Bounds on the charge dispersion of a superconducting island with Josephson energy −25 cos φ − 3 cos 2φ + 1.2 cos 3φ

A superconducting island has H = 4(n − g)² + V in units of its charging energy e²/2C, with V = −25 cos φ − 3 cos 2φ + 1.2 cos 3φ. The phase φ has period 2π, and n = −i d/dφ counts Cooper pairs, with no cut-off. The offset charge is g. V has a local minimum of −26.8 at φ = 0; a local maximum of 20.8 at φ = π. Bound the charge dispersion, Δ, which is the ground energy at g = ½ minus that at g = 0.

Bounds, including derived ones, are rounded outwards (lower ones down, upper ones up). Percentages and the relative width of Δ's interval come from the printed numbers.

Gauging g away makes ψ periodic at g = 0 and antiperiodic at g = ½. Let E₀ be the lowest periodic level, and E₊ and E₋ the lowest even and odd antiperiodic ones, so that Δ = min(E₊, E₋) − E₀. In z = cos φ, V = 4.8z³ − 6z² − 28.6z + 3. Each of these states has the sign of a known function G, so μₜ = ∫zᵗ Gψ dφ are moments of a positive measure (Handy and Bessis). Write (H − E)Gh = GR, with primes for d/dz. Then ∫GRψ = 0 for h = zᵗ is their recursion, and their Hankel minors are nonnegative.
For E₀, with G = 1 and μ₀ = 1:
  R = (4z² − 4)h″ + 4zh′ + (4.8z³ − 6z² − 28.6z + 3 − E)h
  4.8μₜ₊₃ − 6μₜ₊₂ − 28.6μₜ₊₁ + [(4t² + 3) − E]μₜ − 4t(t − 1)μₜ₋₂ = 0
  μ₃ = (−15 + 5E + 143μ₁ + 30μ₂)/24
  μ₄ = (−75 + 25E + 575μ₁ + 20Eμ₁ + 722μ₂)/96
  μ₅ = (−3495 + 1805E + 49523μ₁ + 300Eμ₁ + 14850μ₂ + 240Eμ₂)/1152
For E₊, with G = cos(φ/2) and μ₀ = 1:
  R = (4z² − 4)h″ + (8z − 4)h′ + (4.8z³ − 6z² − 28.6z + 4 − E)h
  4.8μₜ₊₃ − 6μₜ₊₂ − 28.6μₜ₊₁ + [4(t² + t + 1) − E]μₜ − 4tμₜ₋₁ − 4t(t − 1)μₜ₋₂ = 0
  μ₃ = (−20 + 5E + 143μ₁ + 30μ₂)/24
  μ₄ = (−20 + 25E + 475μ₁ + 20Eμ₁ + 722μ₂)/96
  μ₅ = (−4100 + 1805E + 49943μ₁ + 300Eμ₁ + 12690μ₂ + 240Eμ₂)/1152
For E₋, with G = sin(φ/2) and μ₀ = 1:
  R = (4z² − 4)h″ + (8z + 4)h′ + (4.8z³ − 6z² − 28.6z + 4 − E)h
  4.8μₜ₊₃ − 6μₜ₊₂ − 28.6μₜ₊₁ + [4(t² + t + 1) − E]μₜ + 4tμₜ₋₁ − 4t(t − 1)μₜ₋₂ = 0
  μ₃ = (−20 + 5E + 143μ₁ + 30μ₂)/24
  μ₄ = (−180 + 25E + 475μ₁ + 20Eμ₁ + 722μ₂)/96
  μ₅ = (−6500 + 1805E + 46103μ₁ + 300Eμ₁ + 12690μ₂ + 240Eμ₂)/1152

An h with R > 0 contradicts this, and so excludes E. For G = 1 and E = −19.1,
  h = −z³ − z² − z − 0.26
  h′ = −3z² − 2z − 1
  h″ = −6z − 2
  R = −4.8z⁶ + 1.2z⁵ + 29.8z⁴ − 24.748z³ − 7.94z² + 5.336z + 2.254
R is positive for −1 < z < 1, with minimum 0.10 at z ≈ 0.817. Here h changes sign at z ≈ −0.334. Kept only where h < 0, so that hR < 0, the test function is a trial state of energy below E, so E₀ < −19.1.
For G = cos(φ/2) and E = −19.8,
  h = z³ + 2z² + 1.4z + 1.17
  h′ = 3z² + 4z + 1.4
  h″ = 6z + 4
  R = 4.8z⁶ + 3.6z⁵ − 33.88z⁴ + 11.816z³ + 36.54z² − 28.942z + 6.246
R is positive for −1 < z < 1. As h > 0 too, the local energy E + R/h exceeds E, and E₊ > −19.8 (Barta).
The table has the best bounds found as more moments are used, each with an exactly checked h. Diagonalization guides the search for E.

moments up to | E₀ | E₊ | E₋ | Δ | seconds
z⁴ | [−25.0, 3.2] | [−24.1, −11.1] | [−20.2, 16.4] | ≤ 13.9 | 0.1
z⁶ | [−19.92, −19.24] | [−19.70, −19.46] | [−6.8, −4.2] | ≤ 0.46 | 0.1
z⁸ | [−19.550, −19.526] | [−19.545, −19.530] | [−5.323, −5.262] | ≤ 0.02 | 0.1
z¹⁰ | [−19.53876, −19.53821] | [−19.538466, −19.53836] | [−5.2996, −5.2975] | ≤ 0.0004 | 0.2
z¹² | [−19.538501, −19.538489] | [−19.5384268, −19.5384222] | [−5.298634, −5.298602] | [0.0000622, 0.0000788] | 0.2
z¹⁶ | [−19.5384949529, −19.5384949510] | [−19.5384242971, −19.5384242964] | [−5.2986162448, −5.2986162398] | [0.0000706539, 0.0000706565] | 0.3

The last interval for Δ has a width of 3.7×10⁻⁵ times its midpoint. At g = ½ the ground state is even about φ = 0 in this gauge, and the first excitation energy lies in [14.2398080516, 14.2398080573].

The same method gives Δ as the capacitance is scaled, with V and the unit of energy kept. The factors 2 and 3 were not tried, as diagonalization gives too small a Δ there. The semiclassical estimate is 2ω exp(−S)/√(eπ), where ω is a well's harmonic quantum and S the action under the barrier at ω/2 above the minimum.

factor | Δ | ω | S | estimate | against the nearer bound
0.5 | [0.0062498, 0.0062550] | 20.47 | 7.753 | 0.00602 | 3.7% below
1 | [0.0000706539, 0.0000706565] | 14.48 | 11.906 | 6.69×10⁻⁵ | 5.3% below